Choosing operators to bound the splitting between two spin states: one Ge–H σ bond and one Ge–O σ bond of the molecule [OH][GeH2][OH] with its Ge–O3 bond stretched to 2.85 Å

The molecule GeH₄O₂ (SMILES [OH][GeH2][OH], with its heavy atoms numbered from the left), with its Ge–O3 bond stretched from 1.72 to 2.85 Å. Bond lengths in Å: Ge–H5 1.50. We keep 4 electrons in 4 localized RHF/def2-SVP orbitals, and freeze the other 48. Filled in the mean field: 1 = σ(Ge–H5), 2 = σ(Ge–O3). Empty: 3 = σ*(Ge–O3), 4 = σ*(Ge–H5).

Let a_p and b_p remove an up and a down electron from orbital p, and E_pq = a_p†a_q + b_p†b_q. Then H = Σ h_pq E_pq + ½ Σ (pq|rs) (E_pq E_rs − δ_qr E_ps) is defined by these rounded integrals, with h_pq = h_qp and (pq|rs) = (qp|rs) = (rs|pq). Any others are set to zero. That can drop small repulsion integrals, apart from their mean field, which we add to h. With that and the rounding, this H is only a model of the active space. Energies are in millihartree.
h11 = −1601, h22 = −1350, h33 = −1022, h44 = −942, h12 = −20, h13 = −30, h14 = 26, h23 = 40, h24 = −24, h34 = −97
(11|11) = 576, (11|22) = 199, (11|33) = 279, (11|44) = 490, (22|22) = 555, (22|33) = 354, (22|44) = 216, (33|33) = 358, (33|44) = 288, (44|44) = 461
(12|12) = 5, (13|13) = 18, (14|14) = 114, (23|23) = 109, (24|24) = 13, (34|34) = 24
(11|12) = −14, (11|13) = −5, (11|14) = −73, (11|23) = 48, (11|24) = 37, (11|34) = −11, (22|12) = 9, (22|13) = 20, (22|14) = 25, (22|23) = −130, (22|24) = −35, (22|34) = 37, (33|12) = 9, (33|13) = 11, (33|14) = 38, (33|23) = 2, (33|24) = −3, (33|34) = 15, (44|12) = −8, (44|13) = 6, (44|14) = −65, (44|23) = 46, (44|24) = 32, (44|34) = −5
(12|13) = 7, (12|14) = 15, (12|23) = 5, (12|24) = 2, (12|34) = 7, (13|24) = 5, (13|34) = 16, (14|23) = 11, (14|24) = −6, (14|34) = 12, (23|24) = 26, (23|34) = −11, (24|34) = 3

Let E₁ be the lowest energy of this finite-basis H for 4 electrons with total spin 0 (sector 1), and E₂ that for 4 electrons with total spin 1 (sector 2), in the same orbitals. To bound E₂ − E₁ we need both energies from both sides. ⟨H⟩ is linear in the moments γ_pq = ⟨E_pq⟩ and Γ(pq|rs) = ⟨E_pq E_rs⟩ − δ_qr γ_ps, the spin-free one- and two-electron reduced density matrices (RDMs). As H is real, we can take the state to be real, with γ_pq = γ_qp and Γ(pq|rs) = Γ(rs|pq) = Γ(qp|sr). Minimizing ⟨H⟩ over all values of the moments that meet a chosen set of necessary conditions is a semidefinite program, and gives a lower bound (the variational 2-RDM method, or bootstrap).

Our operators are the excitations E_pq, the triplet excitations M_pq = √6 b_p†a_q, the singlet pairs S_pq = b_q a_p + b_p a_q, the triplet pairs T_pq = √6 a_q a_p, the hole pairs S† and T†, and c_p = √2 a_p and c†. The square roots only clear fractions. Averaging a state over all directions of its spin leaves γ and Γ unchanged, so we always do so, for trial states too. Then γ and Γ determine the averages of our operators' products. Normal ordering gives
⟨E_pq†E_rs⟩ = δ_pr γ_qs + Γ(qp|rs)
⟨M_pq†M_rs⟩ = 3δ_pr γ_qs − Γ(qp|rs) − 2Γ(qs|rp)
⟨S_pq†S_rs⟩ = Γ(pr|qs) + Γ(ps|qr)

The N-representability conditions that we impose are:
- Sum rules, two for the number of electrons and one for the total spin: in sector 1, Σ γ_pp = 4, Σ_r Γ(pq|rr) = 3γ_pq and Σ_r Γ(pr|rq) = 0, and in sector 2, Σ γ_pp = 4, Σ_r Γ(pq|rr) = 3γ_pq and Σ Γ(pq|qp) = −4.
- Box bounds: 0 ≤ γ_pp ≤ 2, 0 ≤ Γ(pp|qq) ≤ 4, and any other γ is within ±1 and Γ within ±2.
- ⟨A†A⟩ ≥ 0 for each single operator A above.
- The square O†O has ⟨O†O⟩ ≥ 0 for every real combination O of the operators in a chosen basis, so that their moment matrix ⟨A†B⟩ is positive semidefinite. It has a block for each type of operator, and the constant 1 counts as type E. Complete blocks give the P (S, T), Q (S†, T†) and G (E, M) conditions.

This H is small enough to diagonalize, so we do that first. To make a trial state for each sector, we take the main kets of its exact lowest state, and optimize and round their amplitudes. Each trial state, which we don't normalize, gives an upper bound. In its kets, pq creates the singlet pair a_p†b_q† + a_q†b_p†, pp creates a_p†b_p†, and a lone p creates a_p†.
ψ₁ = 500|11 22⟩ − 86|11 33⟩ − 45|22 44⟩ + 32|11 23⟩ − 22|11 34⟩ + 8|11 24⟩ + 8|33 44⟩ − 7|11 44⟩ + 5|12 34⟩ − 5|22 33⟩ − 3|12 44⟩ − 3|23 44⟩ + |14 33⟩
Its energy is U₁ ≈ −4017.153, and its correlation energy, counted from its first ket, is 32. The orbitals hold 1.98, 1.93, 0.07 and 0.02 electrons.

ψ₂ = 50|11 2 3⟩ + 13|11 2 4⟩ − 4|44 2 3⟩ − 2|22 1 3⟩ − |22 3 4⟩ − |34 1 2⟩
Its energy is U₂ ≈ −3860.519, and its correlation energy, counted from the determinant of its most occupied natural orbitals, is 10.1. The orbitals hold 1.99, 1.00, 0.94 and 0.08 electrons, each rounded separately. We also solve each sector with complete blocks beforehand, and use those bounds and the exact energies to decide when to stop.

Each sector's gap is its U minus its lower bound, a gain is a rise of that bound, and the window on E₂ − E₁ is the sum of the two gaps. We use one basis for both sectors. We start from 16 operators, and add 9 by a quick search in sector 1 that, after each solve, takes the candidate with the highest estimated gain per operator. That gives this basis:
Complete blocks: S†, T†
Block S: all but S12
The bounds are then −4024.12 and −3880.64.

At each step we look for single operators or groups of up to three that would rule out either sector's minimizer, and shortlist them by cheap estimates that use the trial states. We try each candidate by solving both sectors again, and keep the one that narrows the window most per operator. Those that we show or work through are picked afterwards: the winner, the best for each sector alone, and a sample that favours the better ones. We give each with the lowest eigenvalue that its block would have at each sector's minimizer. It can gain only where that is negative. Choices are made before rounding, and ties or very near ties are broken arbitrarily. Gains, losses and computed bounds follow from the rounded gaps, so a very small gain or loss shows as zero. Moments, matrix entries, weights and other diagnostics are each rounded from unrounded values, so they can disagree in the last digits, or show as zero when small. Numbers are computed in floating point unless they are called proved. Proved bounds are rounded outwards, and their differences come from the printed numbers. By the minimizer we mean the optimal moments, taken near their analytic centre if they aren't unique.

The dual solution is a certificate: it writes ⟨H⟩ as the bound plus nonnegative terms, such as weighted squares. A term's slack is its value in ψ, so the slacks add up to the gap and show where the bound, or ψ, falls short. In a tight certificate, an operator's square can therefore have a large weight only if the operator nearly annihilates ψ. A certificate's split into squares isn't unique, so squares that we quote in different places can come from different splits.

Step 1. The gaps are 6.97 and 20.12. We try 9 candidates, and show 8.
Sector 2. Terms with most slack, taking at most one from each block: the square of T13† − 0.71 T12† + 0.59 T23† + 0.22 T14† + … with weight 9.4 has 7; the square of S11† − 0.83 S12† − 0.72 S14† − 0.26 S13† + … with weight 49 has 3.0.
The minimizer in sector 2 has Γ(12|44) = 0.21 (0.00 in ψ₂; coefficient −16 in ⟨H⟩, counting every term with this moment), Γ(12|21) = −1.14 (−0.99 in ψ₂; coefficient 5 in ⟨H⟩), γ22 = 1.14, γ44 = 0.15 and Γ(44|44) = 0.03. For O = E12 − 0.7 E44,
⟨O†O⟩ = [γ22 + Γ(12|21)] + 0.49[γ44 + Γ(44|44)] − 1.4Γ(12|44) = 0.00 + 0.09 − 0.29 = −0.20, against 0.051 in ψ₂.
add | eigenvalue in sector 1 | in sector 2 | gain in sector 1 | in sector 2
E12, E44 | 0.0009 | −0.13 | 0.00 | 4.85
E14, E23, E32 | −0.11 | −0.24 | 2.82 | 1.34
E14, E32 | −0.066 | −0.15 | 1.74 | 0.53
E14, E32, E34 | −0.066 | −0.30 | 1.80 | 7.90
E14, E32, E41 | −0.090 | −0.20 | 3.57 | 0.86
M11, M12 | −0.017 | 0.15 | 0.25 | 0.00
S12 | −0.013 | −0.084 | 0.23 | 1.63
T13, T14, T34 | 0 | −0.34 | 0.00 | 4.52
We keep E14, E32 and E34.

Step 2. The gaps are 5.17 and 12.22. We try 23 candidates, and show 6.
Sector 1. Slack in each block or other part of the certificate, leaving out any that rounds to zero: single operators 0.2, E 1.9, S 0.8, S† 1.5, T† 0.8.
Sector 1. Terms with most slack: the square of E14 + 0.14 E34 + 0.11 E32 with weight 54 has 1.9; the square of S11† − 0.96 S12† − 0.43 S14† − 0.15 S13† + … with weight 54 has 1.0; the square of T13† + 0.67 T23† + 0.5 T14† − 0.38 T24† + … with weight 5.7 has 0.6.
The minimizer in sector 2 has Γ(14|42) = −0.17 (0.00 in ψ₂; coefficient −12 in ⟨H⟩), γ44 = 0.12, Γ(14|41) = −0.03 and Γ(24|42) = −0.12. For O = E24 + 0.8 E14,
⟨O†O⟩ = [γ44 + Γ(24|42)] + 0.64[γ44 + Γ(14|41)] + 1.6Γ(14|42) = 0.00 + 0.06 − 0.27 = −0.21, against 0.015 in ψ₂.
add | eigenvalue 1 | eigenvalue 2 | gain 1 | gain 2
E11 | −0.000084 | −0.052 | 0.00 | 1.71
E13, E23, E24 | −0.072 | −0.23 | 1.15 | 5.23
E22 | −0.00029 | −0.033 | 0.01 | 0.79
E23 | −0.070 | −0.11 | 1.11 | 0.70
E24 | −0.021 | −0.15 | 0.63 | 4.06
E41 | −0.023 | −0.024 | 1.90 | 0.63
We keep E24, which moves an electron from σ*(Ge–H5) to σ(Ge–O3). Since E24 takes an electron from the nearly empty σ*(Ge–H5), it nearly annihilates ψ₂, and its square averages to only 0.0063 there. The new certificate in sector 2 has E24 in the square of E24 + 0.39 E14 + 0.09 E32 + …, with weight 50, and its cross terms with E24 supply 9.1 of the coefficient 52 of Γ(23|24) in ⟨H⟩.

Step 3. The gaps are 4.54 and 8.16. We try 22 candidates, and show 9.
The minimizer in sector 2 has Γ(14|43) = −0.05 (0.00 in ψ₂; coefficient 24 in ⟨H⟩) and Γ(34|43) = −0.06 (−0.01 in ψ₂; coefficient 24 in ⟨H⟩). For A = E34, B = E14 and C = E31,
⟨A†A⟩ = γ44 + Γ(34|43) = 0.0471
⟨A†B⟩ = Γ(14|43) = −0.0465, ⟨B†B⟩ = γ44 + Γ(14|41) = 0.0537
⟨A†C⟩ = γ14 + Γ(13|34) = −0.125, ⟨B†C⟩ = Γ(13|14) = 0.025, ⟨C†C⟩ = γ11 + Γ(13|31) = 1.05
So O = A + 0.8B + 0.1C has ⟨O†O⟩ = −0.0034, against 0.076 in ψ₂.
add | eigenvalue 1 | eigenvalue 2 | gain 1 | gain 2
1 | −0.00052 | −0.037 | 0.03 | 1.11
E11 | −0.00051 | −0.038 | 0.03 | 1.09
E13 | −0.00051 | −0.024 | 0.02 | 0.33
E22, E23, E41 | −0.080 | −0.21 | 2.15 | 1.90
E23 | −0.033 | −0.19 | 0.51 | 0.90
E31 | −0.000037 | −0.0043 | 0.01 | 0.08
E41 | −0.019 | −0.028 | 1.45 | 0.82
M11, M12 | −0.014 | 0.036 | 0.25 | 0.00
T13, T14, T34 | 0.0001 | −0.10 | 0.00 | 0.52
We keep E41, which moves an electron from σ(Ge–H5) to σ*(Ge–H5). To see why E14 and E41 go together, note that E14|22 44⟩ = E41|11 22⟩. These kets have amplitudes −45 and 500 in ψ₁, so they cancel in E14 + 0.09 E41. Its square averages to 0.00031 in ψ₁, against 0.016 for E14 alone. The new certificate in sector 1 has E41 in the square of E14 + 0.13 E24 + 0.1 E41 + 0.06 E34 + …, with weight 155, and its cross terms with E41 supply 30 of the coefficient 114 of Γ(14|14) in ⟨H⟩.

Step 4. The gaps are 3.09 and 7.34. We try 20 candidates, and show 8.
Sector 1. Slack by part: single operators 0.06, E 0.24, S 0.91, S† 1.37, T† 0.51.
Sector 1. Terms with most slack: the square of S12† − 0.57 S11† + 0.37 S14† + 0.29 S13† + … with weight 63 has 0.9; the square of S24 − 0.46 S23 + 0.28 S34 − 0.27 S14 + … with weight 44 has 0.7.
The minimizer in sector 2 has Γ(12|34) = 0.231 (0.00 in ψ₂; coefficient 14 in ⟨H⟩), Γ(34|43) = −0.061 (−0.01 in ψ₂; coefficient 24 in ⟨H⟩), γ11 = 1.95, γ44 = 0.100 and Γ(12|21) = −1.04. For O = E34 − 0.2 E21,
⟨O†O⟩ = [γ44 + Γ(34|43)] + 0.04[γ11 + Γ(12|21)] − 0.4Γ(12|34) = 0.0390 + 0.0364 − 0.0924 = −0.0170, against 0.11 in ψ₂.
add | eigenvalue 1 | eigenvalue 2 | gain 1 | gain 2
1 | −0.00047 | −0.037 | 0.01 | 0.91
E13 | −0.00079 | −0.022 | 0.03 | 0.37
E21 | −0.0021 | −0.032 | 0.02 | 0.48
E23 | −0.039 | −0.19 | 0.67 | 0.62
E42 | −0.0036 | −0.00084 | 0.28 | 0.03
M14, M23, M32 | −0.048 | 0.077 | 0.45 | 0.00
S12 | −0.019 | −0.034 | 0.53 | 0.72
T13, T14, T24 | 0.0001 | −0.075 | 0.00 | 0.30
We keep E23, which moves an electron from σ*(Ge–O3) to σ(Ge–O3). The operator E23 − 3.1 E24 takes an electron from the combination of orbitals φ3 − 3.1φ4 (where φ_p is orbital p), which holds only 0.016 electrons. So its square averages to only 0.013 in ψ₁, against 0.076 for E23 alone. The new certificate in sector 1 has E23 in the square of E14 − 0.22 E24 + 0.11 E34 + 0.1 E23 + …, with weight 113.

Step 5. The gaps are 2.416 and 6.72. We try 20 candidates, and show 7.
Sector 2. Slack by part: single operators 0.2, E 1.2, S 1.8, S† 2.9, T† 0.6.
Sector 2. Terms with most slack: the square of S11† − 0.83 S12† − 0.65 S14† − 0.37 S13† + … with weight 59 has 1.8; the square of S44 − 0.55 S14 + 0.23 S24 + 0.12 S13 + … with weight 81 has 0.9.
The minimizer in sector 2 has Γ(14|33) = 0.19 (−0.02 in ψ₂; coefficient 76 in ⟨H⟩), Γ(34|43) = −0.06 (−0.01 in ψ₂; coefficient 24 in ⟨H⟩), Γ(14|43) = −0.032 (−0.005 in ψ₂; coefficient 24 in ⟨H⟩), γ33 = 0.91, γ34 = 0.25, γ44 = 0.099, Γ(14|41) = −0.04, Γ(33|33) = 0.00 and Γ(33|34) = 0.00. For O = E34 + 0.8 E14 − 0.4 E33,
⟨O†O⟩ = [γ44 + Γ(34|43)] + 0.64[γ44 + Γ(14|41)] + 0.16[γ33 + Γ(33|33)] + 1.6Γ(14|43) − 0.8[γ34 + Γ(33|34)] − 0.64Γ(14|33) = 0.039 + 0.038 + 0.146 − 0.051 − 0.200 − 0.122 = −0.150, against 0.039 in ψ₂.
add | eigenvalue 1 | eigenvalue 2 | gain 1 | gain 2
1 | −0.00088 | −0.037 | 0.009 | 0.87
E11 | −0.00091 | −0.041 | 0.009 | 0.92
E12 | −0.000045 | −0.011 | 0.004 | 0.39
E33 | −0.0026 | −0.10 | 0.054 | 1.17
S12 | −0.010 | −0.039 | 0.277 | 0.77
T13, T14 | 0.0018 | −0.051 | 0.000 | 0.14
T13, T14, T24 | 0 | −0.058 | 0.000 | 0.20
We keep E33, which counts the electrons in σ*(Ge–O3). Note that E34|11 2 4⟩ = E33|11 2 3⟩. These kets have amplitudes 13 and 50 in ψ₂, so they cancel in E34 − 0.26 E33. Its square averages to 0.0080 in ψ₂, against 0.070 for E34 alone. The new certificate in sector 2 has E33 in the square of E34 − 0.25 E33 − 0.23 E24 + 0.17 E14 + …, with weight 32.

Step 6. The gaps are 2.362 and 5.55. We try 18 candidates, and show 9.
The minimizer in sector 1 has Γ(13|24) = −0.11 (−0.02 in ψ₁; coefficient 10 in ⟨H⟩) and Γ(14|23) = −0.052 (−0.019 in ψ₁; coefficient 22 in ⟨H⟩). For A = S34, B = S12 and C = S22,
⟨A†A⟩ = Γ(33|44) + Γ(34|43) = 0.0178
⟨A†B⟩ = Γ(13|24) + Γ(14|23) = −0.162, ⟨B†B⟩ = Γ(11|22) + Γ(12|21) = 1.92
⟨A†C⟩ = 2Γ(23|24) = −0.158, ⟨B†C⟩ = 2Γ(12|22) = 0.01, ⟨C†C⟩ = 2Γ(22|22) = 3.84
So O = A + 0.08B + 0.04C has ⟨O†O⟩ = −0.0023, against 0.0075 in ψ₁.
add | eigenvalue 1 | eigenvalue 2 | gain 1 | gain 2
1 | −0.0014 | −0.025 | 0.011 | 0.22
E11 | −0.0012 | −0.025 | 0.009 | 0.24
E21 | −0.0016 | −0.0049 | 0.019 | 0.12
E22 | −0.0015 | −0.045 | 0.013 | 0.21
E44 | −0.00031 | −0.0023 | 0.028 | 0.06
M14, M33, M41 | −0.022 | 0.024 | 0.311 | 0.00
M22, M23, M44 | −0.019 | 0.22 | 0.190 | 0.00
S12 | −0.010 | −0.023 | 0.241 | 0.57
T13, T14 | 0.0022 | −0.00013 | 0.000 | 0.00
We keep S12, which takes a singlet pair from σ(Ge–H5) and σ(Ge–O3). The new certificate in sector 2 has S12 in the square of S44 − 0.81 S34 + 0.62 S33 − 0.07 S12 + …, with weight 39, and its cross terms with S12 supply −10 of the coefficient −12 of Γ(14|24) in ⟨H⟩.

Step 7. The gaps are 2.121 and 4.98. We try 15 candidates, and show 7.
Sector 1. Terms with most slack: the square of S24 − 0.35 S23 − 0.12 S34 + 0.1 S44 + … with weight 49 has 0.8; the square of T14† − 0.4 T23† + 0.12 T12† − 0.07 T24† + … with weight 73 has 0.19.
The minimizer in sector 2 has Γ(14|33) = −0.08 (−0.02 in ψ₂; coefficient 76 in ⟨H⟩). For A = E14, B = E33, C = E11 and D = E41,
⟨A†A⟩ = γ44 + Γ(14|41) = 0.037
⟨A†B⟩ = Γ(14|33) = −0.076, ⟨B†B⟩ = γ33 + Γ(33|33) = 0.912
⟨A†C⟩ = γ14 + Γ(11|14) = −0.029, ⟨B†C⟩ = Γ(11|33) = 1.78, ⟨C†C⟩ = γ11 + Γ(11|11) = 3.92
⟨A†D⟩ = Γ(14|14) = −0.22, ⟨B†D⟩ = Γ(14|33) = −0.08, ⟨C†D⟩ = Γ(11|14) = −0.02, ⟨D†D⟩ = γ11 + Γ(14|41) = 1.90
So O = A + 0.5B − 0.2C + 0.1D has ⟨O†O⟩ = −0.031, against 0.019 in ψ₂.
add | eigenvalue 1 | eigenvalue 2 | gain 1 | gain 2
1 | −0.0021 | −0.029 | 0.013 | 0.21
E11 | −0.0020 | −0.030 | 0.012 | 0.22
E13 | −0.0022 | −0.016 | 0.046 | 0.06
E21 | −0.0029 | −0.0053 | 0.023 | 0.14
E22 | −0.0024 | −0.054 | 0.016 | 0.20
E31 | −0.0062 | −0.000083 | 0.053 | 0.00
M14, M32, M41 | −0.013 | 0.018 | 0.406 | 0.00
We keep E11, which counts the electrons in σ(Ge–H5). Note that E34|11 2 4⟩ = 0.5 E11|11 2 3⟩. These kets have amplitudes 13 and 50 in ψ₂, so they cancel in E34 − 0.13 E11. Its square averages to 0.012 in ψ₂, against 0.070 for E34 alone. The new certificate in sector 2 has E11 in the square of E14 + 0.67 E34 + 0.32 E24 − 0.04 E11 + …, with weight 33.

Step 8. The gaps are 2.109 and 4.76. We try 16 candidates, and show 9.
The minimizer in sector 1 has Γ(13|24) = −0.11 (−0.02 in ψ₁; coefficient 10 in ⟨H⟩). For A = E13 and B = E42,
⟨A†A⟩ = γ33 + Γ(13|31) = 0.0034
⟨A†B⟩ = Γ(13|24) = −0.113, ⟨B†B⟩ = γ22 + Γ(24|42) = 1.91
So O = A + 0.06B has ⟨O†O⟩ = −0.0033, against 0.0055 in ψ₁.
add | eigenvalue 1 | eigenvalue 2 | gain 1 | gain 2
E12 | −0.000066 | −0.017 | 0.005 | 0.09
E13 | −0.0029 | −0.016 | 0.052 | 0.07
E13, E42 | −0.0069 | −0.016 | 0.202 | 0.10
E13, E42, E43 | −0.0078 | −0.017 | 0.265 | 0.10
E22 | −0.00087 | −0.00070 | 0.012 | 0.01
E31 | −0.0053 | −0.0027 | 0.050 | 0.06
M11, M22, M32 | −0.013 | 0.016 | 0.145 | 0.00
M14, M32, M41 | −0.013 | 0.012 | 0.439 | 0.00
T13, T14, T34 | 0.0007 | −0.0040 | 0.000 | 0.01
We keep E13 and E42. The new certificate in sector 1 has E42 in the square of E23 + 0.42 E13 − 0.41 E14 + 0.08 E42 + …, with weight 52, and its cross terms with E42 supply 8.1 of the coefficient 52 of Γ(23|24) in ⟨H⟩.

Step 9. The gaps are 1.907 and 4.66. We try 15 candidates, and show 6.
Sector 1. The off-diagonal moments that lower the minimizer's energy most, relative to ψ₁, are Γ(14|14) = −0.191 (−0.178 in ψ₁; coefficient 114 in ⟨H⟩), Γ(22|23) = 0.128 (0.123 in ψ₁; coefficient −260 in ⟨H⟩) and Γ(13|24) = −0.13 (−0.02 in ψ₁; coefficient 10 in ⟨H⟩).
Sector 2. Slack by part: single operators 0.09, E 0.42, S 1.86, S† 2.08, T† 0.21.
The minimizer in sector 1 has Γ(13|24) = −0.13 (−0.02 in ψ₁; coefficient 10 in ⟨H⟩) and Γ(14|14) = −0.191 (−0.178 in ψ₁; coefficient 114 in ⟨H⟩). For A = M14, B = M41 and C = M32,
⟨A†A⟩ = 3γ44 − 2Γ(11|44) − Γ(14|41) = 0.056
⟨A†B⟩ = −3Γ(14|14) = 0.572, ⟨B†B⟩ = 3γ11 − 2Γ(11|44) − Γ(14|41) = 5.93
⟨A†C⟩ = −2Γ(13|24) − Γ(14|23) = 0.30, ⟨B†C⟩ = −2Γ(12|34) − Γ(14|32) = 0.02, ⟨C†C⟩ = 3γ22 − 2Γ(22|33) − Γ(23|32) = 5.75
So O = A − 0.1B − 0.05C has ⟨O†O⟩ = −0.015, against 0.010 in ψ₁.
add | eigenvalue 1 | eigenvalue 2 | gain 1 | gain 2
1 | −0.00089 | −0.0012 | 0.027 | 0.02
E12, E43, E44 | −0.0021 | −0.0041 | 0.112 | 0.07
E21 | −0.000093 | −0.00063 | 0.005 | 0.02
E22, E43, E44 | −0.0019 | −0.0055 | 0.116 | 0.10
E31 | −0.0035 | −0.0026 | 0.032 | 0.06
M14, M32, M41 | −0.014 | 0.012 | 0.434 | 0.00
We keep M14, M32 and M41. Note that M14|22 44⟩ = −M41|11 22⟩. These kets have amplitudes −45 and 500 in ψ₁, so they cancel in M14 − 0.09 M41. Its square averages to 0.00088 in ψ₁, against 0.049 for M14 alone. The new certificate in sector 1 has M41 in the square of M14 − 0.09 M41 − 0.03 M32, with weight 64, and its cross terms with M41 supply 35 of the coefficient 114 of Γ(14|14) in ⟨H⟩.

Step 10. The gaps are 1.473 and 4.66. We try 22 candidates, and show 8.
Sector 1. Slack by part: single operators 0.02, E 0.20, M 0.14, S 0.53, S† 0.36, T† 0.22.
Sector 1. Terms with most slack: the square of S34 − 0.53 S23 + 0.52 S13 − 0.38 S44 + … with weight 20 has 0.35; the square of S11† − 0.92 S14† − 0.28 S13† − 0.23 S12† + … with weight 69 has 0.26; the square of T14† − 0.73 T23† − 0.17 T24† + 0.12 T12† + … with weight 68 has 0.18.
The minimizer in sector 1 has Γ(13|34) = −0.021 (−0.001 in ψ₁; coefficient 32 in ⟨H⟩). For A = E13, B = E43 and C = E21,
⟨A†A⟩ = γ33 + Γ(13|31) = 0.0053
⟨A†B⟩ = Γ(13|34) = −0.0214, ⟨B†B⟩ = γ33 + Γ(34|43) = 0.071
⟨A†C⟩ = Γ(12|13) = 0.0043, ⟨B†C⟩ = Γ(12|43) = 0.001, ⟨C†C⟩ = γ11 + Γ(12|21) = 0.07
So O = A + 0.3B − 0.1C has ⟨O†O⟩ = −0.0014, against 0.0075 in ψ₁.
add | eigenvalue 1 | eigenvalue 2 | gain 1 | gain 2
E12 | −0.00014 | −0.0027 | 0.008 | 0.03
E21, E43 | −0.0061 | −0.00063 | 0.118 | 0.03
E22 | −0.0021 | −0.00073 | 0.068 | 0.01
E22, E43, E44 | −0.0033 | −0.0055 | 0.222 | 0.10
E31 | −0.00077 | −0.0026 | 0.021 | 0.06
M33 | −0.028 | 0.0076 | 0.228 | 0.00
M43 | −0.00054 | 0.011 | 0.019 | 0.00
M44 | −0.00037 | 0.012 | 0.014 | 0.00
We keep M33, which flips the spin in σ*(Ge–O3). The new certificate in sector 1 has M33 in the square of M14 − 0.09 M41 − 0.08 M33 − 0.03 M32, with weight 69, and its cross terms with M33 supply 21 of the coefficient 32 of Γ(13|34) in ⟨H⟩.

Step 11. The gaps are 1.245 and 4.66. We try 22 candidates, and show 9.
The minimizer in sector 1 has Γ(33|33) = 0.0604 (0.0570 in ψ₁). For A = M33, B = M43 and C = M32,
⟨A†A⟩ = 3γ33 − 3Γ(33|33) = 0.03243
⟨A†B⟩ = −3Γ(33|34) = −0.0406, ⟨B†B⟩ = 3γ33 − 2Γ(33|44) − Γ(34|43) = 0.185
⟨A†C⟩ = 3γ23 − 3Γ(23|33) = 0.3706, ⟨B†C⟩ = −3Γ(23|43) = 0.015, ⟨C†C⟩ = 3γ22 − 2Γ(22|33) − Γ(23|32) = 5.75
So O = A + 0.22B − 0.07C has ⟨O†O⟩ = −0.00065, against 0.0028 in ψ₁.
add | eigenvalue 1 | eigenvalue 2 | gain 1 | gain 2
1 | −0.0014 | −0.0012 | 0.048 | 0.02
E31 | −0.0025 | −0.0026 | 0.032 | 0.06
E22, E43, E44 | −0.0022 | −0.0055 | 0.181 | 0.10
E44 | −0.0014 | −0.0012 | 0.051 | 0.01
M22 | −0.0020 | 0.0072 | 0.030 | 0.00
M24 | −0.0018 | 0.0075 | 0.028 | 0.00
M42 | −0.00042 | 0.0071 | 0.021 | 0.00
M43 | −0.0037 | 0.0071 | 0.025 | 0.00
T13, T14 | 0.0008 | −0.0027 | 0.000 | 0.00
We keep E31, which moves an electron from σ(Ge–H5) to σ*(Ge–O3).

Step 12. The gaps are 1.213 and 4.60. We try 20 candidates, and show 8.
The minimizer in sector 1 has Γ(12|34) = −0.030 (−0.009 in ψ₁; coefficient 14 in ⟨H⟩). For A = E12, B = E43 and C = E42,
⟨A†A⟩ = γ22 + Γ(12|21) = 0.0129
⟨A†B⟩ = Γ(12|34) = −0.0298, ⟨B†B⟩ = γ33 + Γ(34|43) = 0.0688
⟨A†C⟩ = Γ(12|24) = 0.007, ⟨B†C⟩ = γ23 + Γ(24|43) = 0.097, ⟨C†C⟩ = γ22 + Γ(24|42) = 1.91
So O = A + 0.5B − 0.03C has ⟨O†O⟩ = −0.0013, against 0.024 in ψ₁.
add | eigenvalue 1 | eigenvalue 2 | gain 1 | gain 2
1 | −0.00094 | −0.0018 | 0.034 | 0.05
E12 | −0.00068 | −0.0023 | 0.013 | 0.03
E12, E21, E43 | −0.011 | −0.0025 | 0.106 | 0.06
E12, E43 | −0.0054 | −0.0025 | 0.057 | 0.04
E22 | −0.0012 | −0.0012 | 0.040 | 0.04
E22, E43, E44 | −0.0014 | −0.0039 | 0.169 | 0.10
M22, M24, M44 | −0.0067 | 0.0080 | 0.068 | 0.00
M24 | −0.0012 | 0.0087 | 0.019 | 0.00
We keep E22, E43 and E44. The sum E22 + E33 counts the electrons in σ(Ge–O3) and σ*(Ge–O3) together, and that number fluctuates much less than its parts: its variance is 0.0053 in ψ₁, against 0.13 for E22 alone. The new certificate in sector 1 has E22 in the square of E14 − 0.68 E23 + 0.59 E22 + 0.56 E33 − 0.11 E32 + …, with weight 57, and its cross terms with E22 supply −54 of the coefficient −260 of Γ(22|23) in ⟨H⟩.

With 19 operators added, the gaps are 1.044 and 4.50. We stop here, because little is left to gain in this way. Complete blocks would leave 0.552 and 4.10. This is what each of the earlier choices is now worth:
operators | loss in sector 1 if removed | in sector 2
E14, E32, E34 | 4.78 | 1.70
E24 | 0.247 | 0.07
E41 | 2.11 | 0.35
E23 | 0.662 | 0.32
E33 | 0.111 | 0.06
S12 | 0.020 | 0.18
E11 | 0.104 | 0.06
E13, E42 | 0.279 | 0.08
M14, M32, M41 | 0.731 | 0.00
M33 | 0.189 | 0.00
E31 | 0.020 | 0.06

The sum-of-squares certificate for the conditions that we chose, rounded to rational numbers and verified in exact arithmetic, proves E₁ ≥ −4018.197. These are some of its main squares:
weight | operator | slack
170 | E14 + 0.26 E33 − 0.23 E44 − 0.2 E11 + … | 0.13
106 | S22† − 0.62 S23† − 0.19 S24† + 0.13 S33† + … | 0.03
104 | E23 + 0.29 E24 − 0.25 E22 + 0.19 E32 + … | 0.04
76 | M14 − 0.09 M41 − 0.07 M33 + … | 0.17

The sum-of-squares certificate for the conditions that we chose, rounded to rational numbers and verified in exact arithmetic, proves E₂ ≥ −3865.02. These are some of its main squares:
weight | operator | slack
173 | S14 − 0.27 S13 − 0.13 S44 + 0.12 S33 + … | 0.02
165 | S23† − 0.51 S22† + 0.27 S24† + 0.07 S14† + … | 0.08
117 | S11† − 0.25 S14† + 0.13 S44† − 0.09 S13† + … | 0.88
76 | S44 + 0.14 S24 − 0.13 S34 + 0.12 S11 + … | 0.76

With the trial states, we have proved −4018.20 ≤ E₁ ≤ −4017.15 and −3865.02 ≤ E₂ ≤ −3860.51, and so 152.13 ≤ E₂ − E₁ ≤ 157.69. In particular, sector 1 is the lower. This holds for this rounded H, and is not a bound for the real molecule. Our earlier diagonalization gave E₂ − E₁ ≈ 156.30.